# A lower bound for every wave function made of electron pairs in fixed orbitals: two C–O π bonds and two lone pairs of Ni(CO)₄

Ni(CO)₄, tetrahedral at the metal. Bond lengths in Å: C6–O7 1.15. We keep 8 electrons in 6 delocalized RHF/6-31G orbitals, named by their main parts, and freeze the other 76. Filled in the mean field: 1 = sp(C4) + sp(C6), 2 = sp(C4) − sp(C6) − π(C6–O7) − π′(C6–O7), 3 = π(C6–O7) − π′(C6–O7), 4 = sp(C4) − sp(C6) + π(C6–O7) + π′(C6–O7). Empty: 5 = π*(C6–O7), 6 = π*′(C6–O7). Only h_pp and the Coulomb and exchange integrals are kept, as no others matter below.

H = Σ h_pq E_pq + ½ Σ (pq|rs) (E_pq E_rs − δ_qr E_ps), where E_pq = a†_p↑ a_q↑ + a†_p↓ a_q↓. It is defined by these rounded integrals, in units of 10 millihartree, with h_pq = h_qp and (pq|rs) = (qp|rs) = (rs|pq). Any others are zero.
h11 = −290, h22 = −294, h33 = −344, h44 = −326, h55 = −295, h66 = −295
(11|11) = 44, (11|22) = 39, (11|33) = 26, (11|44) = 30, (11|55) = 35, (11|66) = 35, (22|22) = 40, (22|33) = 33, (22|44) = 34, (22|55) = 39, (22|66) = 39, (33|33) = 64, (33|44) = 51, (33|55) = 49, (33|66) = 48, (44|44) = 50, (44|55) = 44, (44|66) = 44, (55|55) = 54, (55|66) = 49, (66|66) = 54
(12|12) = 14, (13|13) = 1, (14|14) = 6, (15|15) = 3, (16|16) = 3, (23|23) = 1, (24|24) = 9, (25|25) = 4, (26|26) = 5, (34|34) = 2, (35|35) = 9, (36|36) = 6, (45|45) = 5, (46|46) = 8, (56|56) = 2

Proved bounds are rounded outwards, the gaps between them come from the printed numbers, and a number after “at most” is rounded up. Means, estimates and other approximate numbers below are rounded one at a time, so a list of them can miss its exact total in the last digit, and one that shows as zero may just be small.

Let E be the lowest energy of 8 electrons among states in which each of these orbitals is either empty or doubly occupied (seniority zero). They include perfect pairing, the antisymmetrized geminal power and pair coupled cluster in these orbitals, so a lower bound on E limits the expectation value of H in any of those wave functions.

## Pairs as hard-core bosons

Let b_p = a_p↓ a_p↑ and N_p = b_p†b_p, which is 0 or 1. The b of different orbitals commute, and b_p b_p† = 1 − N_p. On these states
H = Σ_p (2 h_pp + (pp|pp)) N_p + Σ_{p<q} (4 (pp|qq) − 2 K_pq) N_p N_q + Σ_{p<q} K_pq (b_p†b_q + b_q†b_p),
with K_pq = (pq|pq). Count departures from the mean-field state Φ by x_i = 1 − N_i for its filled orbitals and x_a = N_a for its empty ones. Then the first two sums are
D = −1524 + 198 x1 + 172 x2 + 192 x3 + 176 x4 + 90 x5 + 84 x6 + 128 x1x2 + 102 x1x3 + 108 x1x4 − 134 x1x5 − 134 x1x6 + 130 x2x3 + 118 x2x4 − 148 x2x5 − 146 x2x6 + 200 x3x4 − 178 x3x5 − 180 x3x6 − 166 x4x5 − 160 x4x6 + 192 x5x6

## A trial state

Moving a pair from i to a raises D by some Δ. If that were the only excitation, it would have the amplitude −t, with t = K/(Δ/2 + √(Δ²/4 + K²)), and would lower the energy by K t. These are the main ones.

| i → a | K | Δ | t | K t |
| --- | --- | --- | --- | --- |
| 1 → 5 | 3 | 154 | 0.019 | 0.06 |
| 1 → 6 | 3 | 148 | 0.020 | 0.06 |
| 2 → 5 | 4 | 114 | 0.035 | 0.14 |
| 2 → 6 | 5 | 110 | 0.045 | 0.23 |
| 3 → 5 | 9 | 104 | 0.086 | 0.77 |
| 3 → 6 | 6 | 96 | 0.062 | 0.37 |
| 4 → 5 | 5 | 100 | 0.050 | 0.25 |
| 4 → 6 | 8 | 100 | 0.0795 | 0.64 |

Tuning the amplitudes numerically for the lowest energy gives
ψ = exp(−0.01 b5†b1 − 0.01 b6†b1 − 0.03 b5†b2 − 0.04 b6†b2 − 0.08 b5†b3 − 0.06 b6†b3 − 0.04 b5†b4 − 0.07 b6†b4) Φ.
Summing exactly over its 15 configurations gives ⟨x⟩ ≈ (0.000, 0.002, 0.010, 0.006, 0.009, 0.010). D has the mean −1522.04 and the hops −4.22, both rounded up, so E ≤ −1526.26.

## A nearly linear bound on D

The squares will need a positive multiple of each x, so first get rid of most of D's products. They are large, but they are nearly those of the square of the total charge. With y_i = −x_i and y_a = x_a, the sum Σ y is zero, so we may subtract (Σ λ_p y_p)(Σ y). That takes λ_p + λ_q from the coefficient of each y_p y_q, and λ_p from that of x_p, as x² = x. If every y_p y_q had the same coefficient, taking each λ to be half of it would remove them all. In general we tune the λ numerically for the best final bound, together with the bounds on the products that remain. That tuning allows the square of any combination of the b, or of the b†, and not only the simpler squares in the next section. Tuning the λ, with general squares and nothing rounded, reaches a lower bound of about −1526.32 (computed, not proved). With
λ = (37, 47, 83, 71, 95, 97),
D = −1524 + 161 x1 + 125 x2 + 109 x3 + 105 x4 − 5 x5 − 13 x6 + 44 x1x2 − 18 x1x3 − 2 x1x5 − 6 x2x5 − 2 x2x6 + 46 x3x4 + 8 x4x6
Keep each positive product k_ia x_i x_a whose filled and empty orbitals are joined by a hop, and drop the other positive products. Bound each negative one by its own x, using x_p (1 − x_q) ≥ 0:
−18 x1x3 ≥ −18 x1, −2 x1x5 ≥ −2 x1, −6 x2x5 ≥ −6 x2, −2 x2x6 ≥ −2 x2
That leaves
D ≥ −1524 + 141 x1 + 117 x2 + 109 x3 + 105 x4 − 5 x5 − 13 x6 + 8 x4x6

## Squares that vanish to first order

To first order in its amplitudes, a state like ψ is annihilated by B_i = b_i† + Σ_a t_ia b_a† and by B_a = b_a + Σ_i t_ia b_i. Subtract Σ z_p B_p†B_p from H. Subtract the square of b_i†b_a + t_ia too, with the weight k_ia, which uses up a kept product and costs k_ia t_ia². That removes the hop between i and a exactly if t_ia = K_ia/(z_i + z_a + k_ia). The squares of the B also contain z_p x_p + r_p (1 − x_p), where r_p = Σ_q z_q t_pq², which we round up, and the r are what lowers the bound. A hop c between two filled or two empty orbitals becomes a square when |c| (x_p + x_q) is added, so that is taken from the x too. The z should be as large as all this allows. Subtracting μ Σ y trades the filled orbitals' coefficients against the empty ones'. The numerically tuned value μ = −52 leaves room for
z = (68.5, 42, 54.5, 37.4, 46.3, 38.4)
B1 = b1† + (3/114.8) b5† + (3/106.9) b6†
B2 = b2† + (4/88.3) b5† + (5/80.4) b6†
B3 = b3† + (9/100.8) b5† + (6/92.9) b6†
B4 = b4† + (5/83.7) b5† + (8/83.8) b6†
B5 = b5 + (3/114.8) b1 + (4/88.3) b2 + (9/100.8) b3 + (5/83.7) b4
B6 = b6 + (3/106.9) b1 + (5/80.4) b2 + (6/92.9) b3 + (8/83.8) b4

The squares' cross terms also change the hops between two filled or two empty orbitals, to c = K_pq − Σ_s z_s t_ps t_qs. The table below adds up their unrounded sizes for each orbital, and rounds up. The c are about
13.88 for 1–2, 0.82 for 1–3, 5.82 for 1–4, 0.66 for 2–3, 8.65 for 2–4, 1.52 for 3–4, 1.30 for 5–6

| orbital | coefficient of x, with μ | z | r | sizes of its leftover hops | what is left |
| --- | --- | --- | --- | --- | --- |
| 1 | 89 | 68.5 | 0.062 | 20.53 | 0.032 |
| 2 | 65 | 42 | 0.244 | 23.19 | 0.054 |
| 3 | 57 | 54.5 | 0.53 | 3 | 0.03 |
| 4 | 53 | 37.4 | 0.516 | 15.99 | 0.126 |
| 5 | 47 | 46.3 | 0.701 | 1.31 | 0.091 |
| 6 | 39 | 38.4 | 0.785 | 1.31 | 0.075 |

No leftover is negative. The terms k t² add up to at most 0.073. Hence E ≥ −1524 − 0.062 − 0.244 − 0.53 − 0.516 − 0.701 − 0.785 − 0.073 = −1526.911.

The lower bound is at most 0.66 below the upper bound. Evaluating each nonnegative part in ψ shows where that slack lies.

| part | slack |
| --- | --- |
| the squares for the filled orbitals | 0.12 |
| the squares for the empty orbitals | 0.12 |
| the squares for the leftover hops | 0.37 |
| the squares of the b_i†b_a + t | 0.01 |
| the products that were dropped or bounded | 0.02 |
| the leftover terms in x, and rounding | 0.01 |
| rounding of the total and of the rows above | 0.01 |

## Putting the other hops to work

A hop K between two filled or two empty orbitals was paid for by the plain square of b_p + b_q or its adjoint, which doesn't vanish on ψ. Use the square of B_p + B_q instead. It pays for part of the main hops as well, and should win back up to about K Σ_s (t_ps + t_qs)².

| hop | K | estimated gain |
| --- | --- | --- |
| 1–2 | 14 | 0.19 |
| 1–3 | 1 | 0.02 |
| 1–4 | 6 | 0.14 |
| 2–3 | 1 | 0.03 |
| 2–4 | 9 | 0.32 |
| 3–4 | 2 | 0.10 |
| 5–6 | 2 | 0.12 |

Do this for 1–2, 1–3, 1–4, 2–3, 2–4, 3–4 and 5–6. So subtract Σ Z_pq B_p†B_q, where the matrix Z has z on its diagonal and these K off it, and is positive definite. The amplitudes must now solve Σ_j Z_ij t_ja + Σ_b t_ib Z_ba + k_ia t_ia = K_ia, and r_p = Σ t_pq Z_qs t_sp. With μ = −59, take
z = (81.7, 57.5, 49.7, 45.6, 53.9, 46)
B1 = b1† + 0.0164 b5† + 0.0151 b6†
B2 = b2† + 0.0289 b5† + 0.0387 b6†
B3 = b3† + 0.0845 b5† + 0.0588 b6†
B4 = b4† + 0.0435 b5† + 0.0739 b6†
B5 = b5 + 0.0164 b1 + 0.0289 b2 + 0.0845 b3 + 0.0435 b4
B6 = b6 + 0.0151 b1 + 0.0387 b2 + 0.0588 b3 + 0.0739 b4

The squares' cross terms also change the hops between two filled or two empty orbitals, to c = K_pq − Z_pq − Σ t_ps Z_su t_uq. The table below adds up their unrounded sizes for each orbital, and rounds up. The c are about
−0.05 for 1–2, −0.12 for 1–3, −0.09 for 1–4, −0.25 for 2–3, −0.21 for 2–4, −0.42 for 3–4, −0.56 for 5–6

| orbital | coefficient of x, with μ | z | r | sizes of its leftover hops | what is left |
| --- | --- | --- | --- | --- | --- |
| 1 | 82 | 81.7 | 0.026 | 0.27 | 0.056 |
| 2 | 58 | 57.5 | 0.119 | 0.51 | 0.109 |
| 3 | 50 | 49.7 | 0.564 | 0.79 | 0.074 |
| 4 | 46 | 45.6 | 0.367 | 0.72 | 0.047 |
| 5 | 54 | 53.9 | 0.578 | 0.57 | 0.108 |
| 6 | 46 | 46 | 0.631 | 0.57 | 0.061 |

No leftover is negative. Rounding the amplitudes leaves hops between filled and empty orbitals whose sizes add up to at most 0.027. The terms k t² add up to at most 0.044. Hence E ≥ −1524 − 0.026 − 0.119 − 0.564 − 0.367 − 0.578 − 0.631 − 0.027 − 0.044 = −1526.356.

The lower bound is at most 0.10 below the upper bound. Evaluating each nonnegative part in ψ shows where that slack lies.

| part | slack |
| --- | --- |
| the squares for the filled orbitals | 0.01 |
| the squares for the empty orbitals | 0.02 |
| the squares for the leftover hops | 0.00 |
| the squares of the b_i†b_a + t | 0.00 |
| the products that were dropped or bounded | 0.02 |
| the leftover terms in x, and rounding | 0.03 |
| rounding of the total and of the rows above | 0.02 |

## Testing a natural-orbital functional

Piris's functional PNOF7 prescribes the means of x_p x_q and b_p†b_q directly, without a wave function. Pair the orbitals as 3–5 and 4–6, and let φ_p = √(⟨x_p⟩(1 − ⟨x_p⟩)). The two orbitals of a pair are excited together, with ⟨b_i†b_a⟩ = −φ_i. Orbitals of different pairs are excited independently, and yet have ⟨b_p†b_q⟩ = −φ_p φ_q. With ⟨x⟩ = 0.01 and 0.009 for the pairs, which is near its minimum, and 0 for any other orbital, its energy is about −1525.64. That is above the proved bound, so this test doesn't rule these means out.

## Result

So, rounding outwards, −1526.36 ≤ E ≤ −1526.26 is proved for this Hamiltonian. The window is 0.10 wide (about 1.0 millihartree), against the 2.26 by which the upper bound lies below the mean-field determinant. Diagonalizing in floating point gives E ≈ −1526.28, which isn't part of the proof.